Bosons with frustrated hopping on the kagome lattice at filling 1

Each site of the infinite kagome lattice (corner-sharing triangles) holds any number of bosons, n = b†b. A site has 4 neighbours.
H = Σ_⟨ij⟩ K_ij + Σ u_i, with K_ij = b_i†b_j + h.c. and u = (3/2)n(n − 1).
Bound e, the lowest energy per site at mean density ⟨n⟩ = 1.

Bounds and percentage ranges are rounded outwards (lower ends down, upper ends up). Gaps and other percentages come from the printed numbers.

Anderson's bound writes H as a sum of overlapping cluster Hamiltonians h, each at least its lowest level. A chemical potential handles the density: replacing u by v = u + 1.3n shifts e by 1.3. Each h conserves N = Σ n, so small N can be diagonalized (levels at or near the minimum are rounded down, to certified floors). For the tail of large N, h is bounded by a sum of one-site floors, since ±K_ij ≤ n_i + n_j.
A bond has h = K₁₂ + ¼(v₁ + v₂). On |0, 2⟩, |1, 1⟩, |2, 0⟩ it is [1.4, √2, 0; √2, 0.65, √2; 0, √2, 1.4]. For N = 0…4 the lowest levels are 0, −0.675, −1.0099, −0.987, −0.602. For whole n the floor is 0.375n² − 1.05n ≥ 0.7n − 2 on each end, so h ≥ 0.7N − 4, which is at least −0.5 from N = 5 on. So e ≥ −1.3 + 2 × (−1.0099) ≥ −3.320.

For the star of bonds around a site, let h be 0.59u + 0.7n at the centre, plus the mean of 0.41u + 0.95n + 2K over its 4 neighbours. For N = 0…8 the lowest levels are 0, −0.558, −0.92, −1.16, −1.3, −1.3512, −1.317, −1.201, −1.004, and none is below −0.729 from there to N = 11. For whole n the floor is 0.885n² − 2.185n ≥ 0.3n − 1.6 on the centre and 0.15375n² − 0.41625n ≥ 0.3n − 0.8175 on each of 4 tips, so h ≥ 0.3N − 4.87, which is at least −1.27 from N = 12 on. The stars add up to H with u replaced by u + 1.65n, so e ≥ −1.65 − 1.3512 ≥ −3.002.

Trial states bound e from above. The best Gutzwiller product of one-site states that was found has probabilities P(0), P(1), … ≈ 0.228, 0.563, 0.190, 0.018, 0.001, <0.001, … with |⟨b⟩| = 0.93; its phases are optimized over a 3-site cell. From its unrounded amplitudes, on-site energy 0.7422 and hopping −1.7257 give e ≤ −0.983. Products of clusters of 2 sites, holding 1/4 of the bonds, give −0.999. Those of 3 sites, holding 1/2 of the bonds, give −1.015.

In the table, a cluster's bonds first have equal weights within a class, each with its share of its ends. Then each u, n and bond gets its own weight. The chemical potential is optimized for every entry. Sectors up to the listed N are certified one by one. A star's rim is the bonds among its tips. An asterisk means that the tail's floor is reached, so a higher N could do better. Gaps from the reweighted bounds to −1.015 are relative to T = 1.71, the size of the hopping energy in the cluster product.
clusters | sites | N ≤ | states in the largest sector | e ≥ (equal) | e ≥ (reweighted) | gap | seconds
bonds | 2 | 24 | 25 | −3.320 | −3.320 | 135% | 0.1
pairs of adjacent bonds | 3 | 8 | 45 | −3.142 | −3.136 | 124% | 0.2
triangles | 3 | 8 | 45 | −1.405 | −1.405 | 23% | 0.06
stars | 5 | 13 | 2380 | −3.005 | −3.002 | 116% | 11
stars with their rims | 5 | 13 | 2380 | −1.524* | −1.420* | 24% | 10

At the optimum the 3-site cluster has N = 3, and P(n) ≈ 0.110, 0.791, 0.087, 0.012, <0.001, …, against 0.214, 0.588, 0.182, 0.016, <0.001, … in the cluster product. Thus −1.405 ≤ e ≤ −1.015, and the Gutzwiller bound is too high by 1.8% to 25% of T.

With the hopping scaled by s, using reweighted triangles:
s | e ≥ | Gutzwiller e ≤ | its largest |⟨b⟩|
1/4 | −0.203 | 0.000 | 0
1/2 | −0.562 | −0.201 | 0.80
3/4 | −0.971 | −0.566 | 0.89
5/4 | −1.854 | −1.424 | 0.95
3/2 | −2.315 | −1.880 | 0.96
2 | −3.257 | −2.817 | 0.97
As e is concave in s, the true hopping energy at s = 1 is at least (−3.257 + 1.015)/1 = −2.242 and at most (−1.015 + 0.203)/0.75 < −1.082.